A donor in a parabolic dot and a magnetic field

The confinement has ω_x = 0.25, ω_y = 0.25 and ω_z = 0.25, and B = 1 lies along z. In effective atomic units and without spin, H = ½(p + A)² + 0.03125x² + 0.03125y² + 0.03125z² − 1/r, with A = (−½y, ½x, 0). Enclose E, the lowest level with L_z = m = −1 and even parity under z → −z, in the 3D continuum.

Bounds, including intermediate ones, are rounded outwards (lower ones down, upper ones up), and each ε up to which W ≥ 0 is proved is rounded down. Gaps and percentages come from the printed numbers.

In this sector H = H₀ − 1/r with H₀ = ½p² + (5/32)ρ² + 0.03125z² − 0.5, where ρ² = x² + y². Its transverse frequency is 0.5590. Its spectrum in the sector starts at E₀ = 2·0.5590 + 0.5·0.25 − 0.5 ≈ 0.7430.

Dropping the harmonic terms leaves the Coulomb level n = 2, so E ≥ −1/8 − 0.5. By the diamagnetic inequality, 0.405(p + A)² − 1/r ≥ −0.5/0.81. The rest of H is at least 0.2486, so E ≥ −0.3687. The tangent (5/32)ρ² ≥ 0.4841 − 0.375/ρ² turns |m| = 1 into 0.5 and n into 1.5, so dropping the well in z, E ≥ −0.2382. Giving 0.195p² to the attraction puts its level n = 2 at −0.125/0.39. Then H₀ − 0.195p² starts at 1.2430·√0.61 − 0.5 ≥ 0.4708. Together, E ≥ 0.1502. From above, the trial function r e^(−λr) with nℓ = 2p has ⟨H⟩ = 0.5λ² − 0.5λ − 0.5 + (63/64)/λ², and λ = 1.3 gives E ≤ 0.2775.

To prove E ≥ ε, show that H − ε has no negative eigenvalue. For a share t of the kinetic energy, write H − ε = [t(p² + λ²)/2 − 1/r] + W. The bracket is diagonal in the Sturmians, which are Coulomb functions with the common exponent λ and ⟨1/r⟩ = 1. Its entries are tλn − 1, with n = radial nodes + ℓ + 1, so only the first few are negative. If W ≥ 0, then W ≥ WP(PWP)⁻¹PW for any projector P (Aronszajn), and with P on a few Sturmians that leaves a finite matrix. For one function φ, with w = ⟨s, Wφ⟩ on each Sturmian s, the determinant changes sign, so that one negative eigenvalue is lifted, if ⟨φ, Wφ⟩ + Σw²/(tλn − 1) < 0. Sturmians left out of a table have w = 0.

Take t = 0.313, λ = 1.5 and ε = 0.1781. Then H₀ − 0.1565p² starts at 1.24303·√0.687 − 0.5 ≥ 0.53029. That is at least ε + tλ²/2 = 0.530225, so W ≥ 0. For the single Sturmian φ with nℓ = 2p,
  Wφ = [2.061/r − 1.8031 + (5/32)ρ² + 0.03125z²]φ.
The table has each operator's element between s and φ at λ = 1. By scaling, w is their sum with the weights −1.8031/1.5 ≈ −1.2021, 0.15625/1.5³ ≈ 0.046296 and 0.03125/1.5³ ≈ 0.0092593, plus 2.061 for s = φ.
s (nℓ) | overlap | ρ² | z² | w | tλn − 1 | w²/(tλn − 1)
2p | 2 | 12 | 3 | 0.2401 | −0.061 | −0.9450
3p | −1 | −18 | −9/2 | 0.3271 | 0.4085 | 0.2619
4p | 0 | 18√10/5 | 9√10/10 | 0.5534 | 0.878 | 0.3488
4f | 0 | −8√15/5 | 8√15/5 | −0.2295 | 0.878 | 0.05999
5p | 0 | −6√5/5 | −3√5/10 | −0.1304 | 1.3475 | 0.01262
5f | 0 | 2√30/5 | −2√30/5 | 0.08114 | 1.3475 | 0.004886
The last column and ⟨φ, Wφ⟩ = 0.2401 add up to −0.017 < 0. That lifts the bracket's only negative entry, so E ≥ 0.1781.

A mixture φ = Σ c·s does better, at t = 0.31, λ = 1.5 and ε = 0.181. Then H₀ − 0.155p² starts at 1.243034·√0.69 − 0.5 ≥ 0.53254. That covers ε + tλ²/2 = 0.52975. With ⟨X⟩ for ⟨s, Xφ⟩ at λ = 1.5,
  w = ⟨s, Wφ⟩ = 1.035·n·c − 1.806⟨1⟩ + 0.15625⟨ρ²⟩ + 0.03125⟨z²⟩.
s (nℓ) | c | ⟨1⟩ | ⟨ρ²⟩ | ⟨z²⟩ | w | tλn − 1 | w²/(tλn − 1)
2p | 15 | 20.667 | 55.294 | 13.823 | 2.797 | −0.07 | −111.8
3p | −1 | −10.946 | −77.357 | −19.339 | 3.972 | 0.395 | 39.94
4p | −1 | −1.6126 | 31.906 | 7.9766 | 4.007 | 0.86 | 18.67
4f | 0 | 0 | −26.33 | 26.33 | −3.291 | 0.86 | 12.59
5p | 0 | 1.4142 | 16.246 | 4.0615 | 0.1113 | 1.325 | 0.0093
5f | 0 | 0 | 2.991 | −2.991 | 0.3739 | 1.325 | 0.11
6p | 0 | 0 | −17.85 | −4.463 | −2.929 | 1.79 | 4.793
6f | 0 | 0 | 7.332 | −7.332 | 0.9165 | 1.79 | 0.4693
7p | 0 | 0 | 4.207 | 1.052 | 0.6902 | 2.255 | 0.21
7f | 0 | 0 | −2.385 | 2.385 | −0.2981 | 2.255 | 0.039
Here Σ cw = 33.98 and the last column sums to −34.97. Their total is negative, so E ≥ 0.181.

Now P takes all Sturmians with n ≤ N. The upper bound is Rayleigh–Ritz's in the same shells, with its own λ, and both are checked in interval arithmetic.
N | functions | λ | t | lower | upper | gap/binding | seconds, given λ
2 | 1 | 1.5 | 0.313 | 0.1781 | 0.278 | 0.18 | 0.02
3 | 2 | 2 | 0.2113 | 0.1810 | 0.218 | 0.066 | 0.01
4 | 4 | 1.6 | 0.2863 | 0.1836 | 0.1927 | 0.016 | 0.01
6 | 9 | 2.5 | 0.1481 | 0.18439 | 0.18547 | 0.0019 | 0.01
8 | 16 | 2.5 | 0.148 | 0.184638 | 0.184741 | 1.8e-4 | 0.02
11 | 30 | 3 | 0.1086 | 0.1846851 | 0.18469126 | 1.1e-5 | 0.02
15 | 56 | 3 | 0.1 | 0.184690493 | 0.184690511 | 3.2e-8 | 0.01
With E₀ ≈ 0.7430339887, the binding energy obeys 0.558343477 ≤ E₀ − E ≤ 0.558343496, and relative gaps use its lower end. The earlier lower bounds fall short of the best upper one by 145% (free atom), 99.1% (diamagnetic inequality), 76% (tangent), 6.2% (shared kinetic energy), 1.2% (one-function projection) and 0.66% (mixture). For a host like GaAs (mass 0.067, permittivity 12.5) the energy unit is 11.7 meV, so this level lies about 6.53 meV below E₀ at 6.75 T.

Keeping only the lowest angular momenta, at N = 11 and the same λ, with t searched afresh:
max ℓ | its weight in ψ at N = 15 (uncertified) | lower | upper
1 | 0.9794 | 0.1822 | 0.203
3 | 0.0200 | 0.18459 | 0.18560
5 | 5.5e-4 | 0.184667 | 0.184733
7 | 1.7e-5 | 0.1846822 | 0.1846930

At N = 11 and λ = 3, a small t leaves more Sturmians with tλn < 1, and a large t makes W ≥ 0 fail sooner:
t | 1/(tλ) | W ≥ 0 is proved up to ε = | lower
0.01 | 33.3 | 0.6918 | none found
0.03 | 11.1 | 0.5892 | 0.18439
0.06 | 5.56 | 0.4351 | 0.184672
0.1086 | 3.07 | 0.1848 | 0.1846851
0.21 | 1.59 | −0.3402 | −0.341

The best Ritz function's moments (uncertified), with the first trial's in brackets, are ⟨1/r⟩ ≈ 0.609 (0.650), ⟨ρ²⟩ ≈ 2.93 (3.55) and ⟨z²⟩ ≈ 1.18 (0.888).

Other levels, bounded the same way:
sector | level | lower | upper | level − E ≥ | ≤
m = 0, even in z | 1 | −0.27791 | −0.27790 | −0.46261 | −0.46259
m = 0, odd in z | 1 | 0.45272 | 0.45274 | 0.26802 | 0.26805
m = −1, odd in z | 1 | 0.60306 | 0.60309 | 0.41836 | 0.41840

The sector's lowest level of H + gρ² is concave in g, and its slope is the mean ⟨ρ²⟩. So the chords between lower bounds at ±g and E ≤ 0.184690511 enclose that mean.
g | lower at g | lower at −g | mean ≥ | ≤
0.05 | 0.322342996 | 0.026252237 | 2.75 | 3.17
0.005 | 0.199241204 | 0.169937696 | 2.910 | 2.951
0.0005 | 0.186154512 | 0.183224454 | 2.9280 | 2.9322
The magnetic moment is −dE/dB = 0.5 − 0.25⟨ρ²⟩, so it lies between −0.2331 and −0.2320.